A sum of squares for a Heisenberg magnet on an open chain of five sites

Site i has spin sᵢ and spin vector Sᵢ (ħ = 1). Enclose the lowest eigenvalue E₀ of
  H = 2S₁·S₂ + 3S₂·S₃ + 3S₃·S₄ + 2S₄·S₅, with all spins 1/2

Bounds are rounded outwards (lower ones down, upper ones up). Percentages come from the rounded numbers as printed.

The aim is to write the energy as a constant plus squares A†A, whose means cannot be negative. Write [i j] for 4Sᵢ·Sⱼ. For spins ½, [i j]² = 3 − 2[i j] and [i j][j k] + [j k][i j] = 2[i k]. H is unchanged by the site permutation (1 5)(2 4). Average the ground state over the group that this generates, and write ≃ between operators that then have equal means. Let K = 4H ≃ 4[1 2] + 6[2 3], and take
  A₁ = 13 + 2[1 2] + 3[1 3] + [1 4] + 2[2 3] + [3 4] − [3 5] + 2[4 5]
    A₁² = 241 + 56[1 2] + 70[1 3] + 30[1 4] + 56[2 3] + 26[3 4] − 24[3 5] + 42[4 5] + 8[2 4] + 4[1 2][3 4] − 4[1 2][3 5] + 8[1 2][4 5] − 2[1 5] + 12[1 3][4 5] + 4[1 4][2 3] − 2[1 4][3 5] − 4[2 5] + 8[2 3][4 5] ≃ 241 + 98[1 2] + 46[1 3] + 26[1 4] + 82[2 3] + 8[2 4] + 12[1 2][3 4] + 8[1 2][3 5] + 8[1 2][4 5] − 2[1 5] + 4[1 4][2 3] − 2[1 3][2 5]
  A₂ = 20 − 3[1 2] − 3[1 3] − [2 5] + 6[3 4] + 4[4 5]
    A₂² = 613 − 138[1 2] − 138[1 3] − 42[2 5] + 168[3 4] + 128[4 5] + 18[2 3] + 6[1 5] − 36[1 2][3 4] − 24[1 2][4 5] + 6[1 3][2 5] − 36[1 4] − 24[1 3][4 5] − 12[2 5][3 4] − 8[2 4] + 48[3 5] ≃ 613 − 10[1 2] − 90[1 3] − 78[1 4] + 186[2 3] + 6[1 5] − 36[1 2][3 4] − 24[1 2][4 5] + 6[1 3][2 5] − 24[1 2][3 5] − 12[1 4][2 3] − 8[2 4]
Let W = 3A₁² + A₂², and compare it with the energy term by term:
operator | coefficient in W | in 72K
[1 2] | 3·98 − 10 = 284 | 288
[2 3] | 3·82 + 186 = 432 | 432
[1 3] | 3·46 − 90 = 48 | 0
[1 4] | 3·26 − 78 = 0 | 0
[2 4] | 3·8 − 8 = 16 | 0
[1 2][3 4] | 3·12 − 36 = 0 | 0
[1 2][3 5] | 3·8 − 24 = 0 | 0
[1 2][4 5] | 3·8 − 24 = 0 | 0
[1 5] | 3·(−2) + 6 = 0 | 0
[1 4][2 3] | 3·4 − 12 = 0 | 0
[1 3][2 5] | 3·(−2) + 6 = 0 | 0
1 | 3·241 + 613 = 1336 | 0
So 72K ≃ W − 1336 + 4[1 2] − 48[1 3] − 16[2 4]. As ⟨W⟩ ≥ 0 and each bracket is −3 or 1, 4E₀ ≥ (−1336 − 12 − 48 − 16)/72 = −353/18 ≥ −19.6112.

For an upper bound, take 3a + 3b − c, where a = (1,2)(3,4), b = (2,3)(4,5), c = (1,4)(2,5) are products of singlets (↑↓ − ↓↑)/√2, with the free spin up. Between two of them, Sᵢ·Sⱼ is −3/4 or 3/4 times the overlap if their bonds link i to j in an odd or even number of steps, and otherwise 0. So
  ⟨a|H|a⟩ = (3/4)(−2 − 3) = −15/4
  ⟨a|b⟩ = 1/4, ⟨a|H|b⟩ = (3/16)(−2 − 3 − 3 − 2) = −15/8
  ⟨a|c⟩ = −1/4, ⟨a|H|c⟩ = (−3/16)(−2 − 3 − 3 − 2) = 15/8
  ⟨b|H|b⟩ = (3/4)(−3 − 2) = −15/4
  ⟨b|c⟩ = −1/4, ⟨b|H|c⟩ = (−3/16)(−2 − 3 − 3 − 2) = 15/8
  ⟨c|H|c⟩ = (3/4)(0) = 0
and ⟨H⟩ = [9·(−15/4) + 18·(−15/8) − 6·(15/8) + 9·(−15/4) − 6·(15/8)]/[9 + 18·(1/4) − 6·(−1/4) + 9 − 6·(−1/4) + 1] = −495/106 ≤ −4.6698.

Hence −4.9028 ≤ E₀ ≤ −4.6698, a gap of 5.0% of the trial energy's depth below the spectrum's mean (at 0). Numerically (uncertified) E₀ ≈ −4.6921, so the lower bound has 90% of the slack.